44 particles with the Coulomb repulsion 1/r in a periodic 2D cell

44 identical classical particles lie in a periodic cell of area 44, which is a √3 : 2 rectangle. They and their images interact by v(r) = 1/r, in a uniform neutralizing background. Enclose e₀, the least value of the energy per particle e.

Bounds, including those on the frustration, are rounded outwards (lower ones down, upper ones up) after allowing for numerical error, which can move even a round value. Gaps come from the printed bounds.

The edges are 6.173, 7.128, and the wave exp(2πik·x) with indices (n₁ n₂) has k² = q/152.42, where q = 4n₁² + 3n₂². Take Ewald's split v = s + w with s = erfc(√π r)/r, and let a hat denote the Fourier transform. Then e = b + ½ Σ s(r) + ½ Σ m ŵ(k). The first sum is over a particle's partners and images, averaged over particles, and the second over k ≠ 0, with m = |Σ exp(2πik·x)|²/1936. The constant is b = [−ŝ(0) − w(0)]/2 = −2. Both sums are nonnegative, so e₀ ≥ −2.0001.

A Bravais lattice fits if its reciprocal basis has integer indices with determinant ±44. The best found are:
basis | q | first three r (partners) | ½ Σ s | ½ Σ m ŵ | e, at most
(6 2) (4 −6) | 156, 172 | 1.012 (2), 1.062 (2), 1.168 (2) | 0.021313 | 0.021313 | −1.95737
(5 −4) (6 4) | 148, 192 | 0.985 (2), 1.122 (2), 1.134 (2) | 0.02204 | 0.02204 | −1.95592
(6 −1) (2 7) | 147, 163 | 0.982 (2), 1.034 (2), 1.296 (2) | 0.0242704 | 0.0242704 | −1.95145
(1 7) (6 −2) | 151, 156 | 0.995 (2), 1.012 (2), 1.333 (2) | 0.024481 | 0.024481 | −1.95103
None of 304 numerical descents beats the first.

Following Delsarte and Yudin, move a function g(x) = Σ g_k cos(2πk·x)/44 from the first sum to the second. Both stay nonnegative if g lies below s summed over images and g_k ≥ −ŵ(k), and the bound rises by [g₀ − g(0)]/2. Linear programs find g, and Taylor bounds on boxes prove the inequality. Gaps are relative to the 0.0426 between b and the upper bound. Unused waves have g_k = 0, so their ½ Σ m ŵ is dropped, which is listed for the best trial on the same scale. The relaxed (dual) optimum can give an unused wave an impossible m ≤ −0.002, and the first with k² < 5.5 is named.
q up to | waves | lower bound | gap | dropped | violated | seconds
48 | 46 | −1.9965 | 92% | 50% | m(1 4) = −0.45 | 0.2
100 | 88 | −1.9848 | 64% | 50% | m(5 1) = −0.30 | 0.3
163 | 150 | −1.9807 | 55% | 24% | m(4 7) = −0.038 | 0.4
336 | 310 | −1.96044 | 7.2% | under 0.1% | m(5 9) = −0.18 | 0.5
511 | 472 | −1.95990 | 5.9% | under 0.1% | m(9 8) = −0.025 | 1.9
768 | 694 | −1.95986 | 5.8% | under 0.1% | m(5 15) = −0.068 | 3.4
So −1.95986 ≤ e₀ ≤ −1.95737.

Some waves of the best certificate, with m averaged over those related by symmetry (uncertified; 0 means zero within the solvers' tolerance):
indices | number | q | k | ŵ | ŵ + g_k | m, relaxed | m, trial
(0 1) | 2 | 3 | 0.140 | 5.17 | 5.19 | 0 | 0
(1 0) | 2 | 4 | 0.162 | 4.23 | 4.25 | 0 | 0
(1 1) | 4 | 7 | 0.214 | 2.76 | 2.78 | 0 | 0
(4 5) | 4 | 139 | 0.955 | 0.0175 | 0.0024 | 0 | 0
(3 6) | 4 | 144 | 0.972 | 0.0153 | 0.0013 | 0 | 0
(6 0) | 2 | 144 | 0.972 | 0.0153 | 9.8×10⁻⁵ | 0 | 0
(0 7) | 2 | 147 | 0.982 | 0.0141 | 0.00046 | 0 | 0
(6 1) | 4 | 147 | 0.982 | 0.0141 | 8.3×10⁻⁵ | 0 | 0
(5 4) | 4 | 148 | 0.985 | 0.0137 | 0.0010 | 0 | 0
(1 7) | 4 | 151 | 0.995 | 0.0127 | 0 | 0.026 | 0
(6 2) | 4 | 156 | 1.012 | 0.0111 | 0 | 0.054 | 0.50
(2 7) | 4 | 163 | 1.034 | 0.00922 | 0 | 0.15 | 0
(6 3) | 4 | 171 | 1.059 | 0.00749 | 0 | 0.33 | 0
(4 6) | 4 | 172 | 1.062 | 0.00730 | 0 | 0.18 | 0.50
(5 5) | 4 | 175 | 1.072 | 0.00675 | 0 | 0.28 | 0
(3 7) | 4 | 183 | 1.096 | 0.00550 | 0 | 0.10 | 0
(0 8) | 2 | 192 | 1.122 | 0.00437 | 0 | 0.16 | 0
(6 4) | 4 | 192 | 1.122 | 0.00437 | 0.00014 | 0 | 0
(1 8) | 4 | 196 | 1.134 | 0.00395 | 0 | 0.16 | 0
(7 0) | 2 | 196 | 1.134 | 0.00395 | 0 | 0.14 | 0
(2 8) | 4 | 208 | 1.168 | 0.00292 | 0.00080 | 0 | 0.50
Over all waves, and from unrounded values, the trial's ½ Σ (ŵ + g_k) m is 36% of the gap, with 32% from (2 8), and its pairs' s − g is the rest.

The infinite triangular crystal has e = −1.960516. This cell provably frustrates it, by between 0.00065 and 0.0032 per particle.